A band-filling lower bound for the Hubbard model on the triangular lattice at n = 1

Spin-½ electrons move on an infinite two-dimensional lattice. The bond vectors, in the lattice basis, are (1,0), (0,1), (1,1). Each site has six bonds.

  H = −Σ_bonds t T_ij + Σ_sites U d_i,

with T_ij = Σ_σ (c†_iσ c_jσ + h.c.), n_i = n_i↑ + n_i↓ and d_i = n_i↑ n_i↓. Here t = 1 and U = 16. There is n = 1 electron per site, and e is the ground-state energy per site. How well does Pauli's principle for the Hubbard operators bound e?

Bounds are rounded outwards (lower ones down, upper ones up). Gaps and percentages come from the printed numbers.

All sites are equivalent, so a ground state averaged over lattice symmetries and spin rotations has ⟨n_iσ⟩ = 1/2. Split c_σ into ξ_σ = c_σ(1 − n_−σ) and η_σ = c_σ n_−σ. Their mean anticommutators are 1/2 and 1/2, with no cross term. On a site Σ_σ η†η = 2d and ξ†η = 0, so for any μ and λ, H − μN is a quadratic form in (ξ, η). Each level ε of the hopping matrix gives it the block [[ε − μ, ε − λ], [ε − λ, ε − μ + 8]]. Since 0 ≤ A†A ≤ {A, A†} for any sum A of these operators, the matching block of occupations lies between 0 and diag(1/2, 1/2). Its least energy f is the sum of the negative eigenvalues of that diagonal matrix times the form's block. They solve E² − τE + D = 0, with τ the product's trace and D its determinant. With both spins,
  e ≥ μ + 2 avg f(ε),
where avg is the mean over the levels.

The band is ε = −2 cos k₁ − 2 cos k₂ − 2 cos(k₁ + k₂). Let w sum the products of t over the walks of j steps from the origin to each site. By j:
    1: 1 on (−1,−1), (−1,0), (0,−1), (0,1), (1,0), (1,1). Σw² = 6.
    2: 6 on (0,0); 2 on (−2,−1), (−1,−2), (−1,−1), (−1,0), (−1,1), (0,−1), (0,1), (1,−1), (1,0), (1,1), (1,2), (2,1); 1 on (−2,−2), (−2,0), (0,−2), (0,2), (2,0), (2,2). Σw² = 90.
    3: 15 on 6 sites; 12 on (0,0); 6 on 12 sites; 3 on 12 sites; 1 on 6 sites. Σw² = 2040.
    4: 90 on (0,0); 60 on 6 sites; 48 on 6 sites; 34 on 6 sites; 16 on 12 sites; 12 on 6 sites; 6 on 6 sites; 4 on 12 sites; 1 on 6 sites. Σw² = 54810.
    5: 360 on (0,0); 340 on 6 sites; 220 on 6 sites; 200 on 6 sites; 120 on 12 sites; 75 on 6 sites; 40 on 6 sites; 35 on 12 sites; 20 on 6 sites; 10 on 12 sites; 5 on 12 sites; 1 on 6 sites. Σw² = 1588356.
    6: 2040 on (0,0); 1680 on 6 sites; 1320 on 6 sites; 1095 on 6 sites; 690 on 12 sites; 530 on 6 sites; 330 on 6 sites; 270 on 12 sites; 156 on 6 sites; 90 on 12 sites; 66 on 12 sites; 30 on 6 sites; 20 on 6 sites; 15 on 12 sites; 6 on 12 sites; 1 on 6 sites. Σw² = 47977776.
The moment M_j = avg ε^j is (−1)^j w at the start, and M_2j = Σw². These and longer walks give M_1 = 0, M_2 = 6, M_3 = −12, M_4 = 90, M_5 = −360, M_6 = 2040, M_7 = −10080 and M_8 = 54810.

A site's |t| add up to 6, so x = ε/6 lies in [−1, 1], and any polynomial p(x) ≤ f there gives a bound. It suffices that p ≤ 0, p ≤ τ and p² − τp + D ≥ 0, which exact root isolation confirms. The mean of x^j is M_j/6^j.
  μ = 3.3, λ = 0: τ = ε + 0.7, D = 0.35ε − 3.8775, p = −1.918x² + 3x − 1.676, and 3.3 + 2(−1.676 − 1.918 × 1/6) gives e ≥ −0.6914.
  μ = 3.1, λ = 0.2: τ = ε + 0.9, D = 0.55ε − 3.8075, p = 0.397x⁴ − 0.169x³ − 2.091x² + 3.153x − 1.562, and 3.1 + 2(−1.562 − 2.091 × 1/6 − 0.169 × (−1/18) + 0.397 × 5/72) gives e ≥ −0.6471.
  μ = 3.4, λ = 0.2: τ = ε + 0.6, D = 0.4ε − 3.92, p = −0.327x⁶ + 0.058x⁵ + 0.921x⁴ − 0.117x³ − 2.207x² + 3.147x − 1.705, and 3.4 + 2(−1.705 − 2.207 × 1/6 − 0.117 × (−1/18) + 0.921 × 5/72 + 0.058 × (−5/108) − 0.327 × 85/1944) gives e ≥ −0.6388.
For the last, with each entry rounded from its exact value:
ε | τ | D | roots | f | p
−6 | −5.400 | −6.320 | −6.389, 0.989 | −6.389 | −6.406
−4.5 | −3.900 | −5.720 | −5.036, 1.136 | −5.036 | −5.038
−3 | −2.400 | −5.120 | −3.761, 1.361 | −3.761 | −3.765
−1.5 | −0.900 | −4.520 | −2.623, 1.723 | −2.623 | −2.624
0 | 0.600 | −3.920 | −1.702, 2.302 | −1.702 | −1.705
1.5 | 2.100 | −3.320 | −1.053, 3.153 | −1.053 | −1.054
3 | 3.600 | −2.720 | −0.641, 4.241 | −0.641 | −0.644
4.5 | 5.100 | −2.120 | −0.386, 5.486 | −0.386 | −0.389
6 | 6.600 | −1.520 | −0.223, 6.823 | −0.223 | −0.230

Upper bounds come from trial states. Uncorrelated sites, filled at random so as to minimize just the on-site terms, have energy 0. A Hartree–Fock state in a tripled cell (local spins up to 0.48, hardly any net spin) gives e ≤ −0.2741. Separate strips holding 5/6 of the bonds, in matrix-product states of bond dimension 120, give e ≤ −0.2665. A gap is the distance from a lower bound to −0.2741, relative to the energy 0.2741 gained over the uncorrelated sites.

Higher degrees use longer walks:
highest degree allowed | μ | λ | lower bound | gap | seconds
2 | 3.3 | 0 | −0.6914 | 152% | 0.3
4 | 3.1 | 0.2 | −0.6471 | 136% | 0.3
6 | 3.4 | 0.2 | −0.6388 | 133% | 0.3
8 | 5.01 | 0.22 | −0.6347 | 132% | 0.5
12 | 2.63 | 0.22 | −0.6346 | 132% | 0.8
16 | 2.9 | 0.22 | −0.6346 | 132% | 1
24 | 2.9 | 0.22 | −0.6346 | 132% | 2

Bounding the two parts of H separately gives −1.9912 for the free band (at degree 24) and 0 for the on-site term, a gap of 626%. The table's last row closes 79% of that. With λ = μ, so that no multiple of ξ†η = 0 is added to H − μ Σ c†c, degree 24 gives −1.0221 in place of −0.6346.

Anderson's bound instead spreads one cell of H − μN over equivalent terms of an operator h on the sites 00 01 10 11 12 21, numbered from 1, and takes its lowest level over all particle numbers. Sites are named by position, so 10 is the site at (1,0). The best weights, at μ = 7.47, round to
  h = −0.44(T_12 + T_13)/2 − 0.54 T_14 − (T_24 + T_34)/2 − 0.31(T_25 + T_36)/2 − 0.71(T_45 + T_46)/2 + 1.65 d_1 + 3.65(d_2 + d_3)/2 + 9.79 d_4 + 0.91(d_5 + d_6)/2 − 0.75 n_1 − 1.67(n_2 + n_3)/2 − 4.74 n_4 − 0.31(n_5 + n_6)/2.
With 0, 1, 2, … electrons the lowest levels are about 0.00, −5.00, −6.55, −7.32, −7.77, −7.994, −8.011, −7.77, −7.39, −6.59, −5.48, −4.21, 1.06. The proved minimum gives e ≥ −8.0109 + 7.47 = −0.5409. A separate certificate, not shown, has less rounded coefficients, and its own minimum over all particle numbers gives −0.5394.
Below, n varies, and new upper bounds are from mean-field states.
n | separate parts | degree 24 | cluster | upper bound
1/4 | −1.1899 | −1.1574 | −1.3946 | −0.9366
1/2 | −1.8400 | −1.6126 | −1.8693 | −1.0429
3/4 | −2.0716 | −1.4033 | −1.6263 | −0.8155
1 | −1.9912 | −0.6346 | −0.5394 | −0.2741
The cluster beats the degree-24 bound at n = 1.

Result: −0.5394 ≤ e ≤ −0.2741, a gap of 97%. The lower bound comes from the separate certificate for the cluster.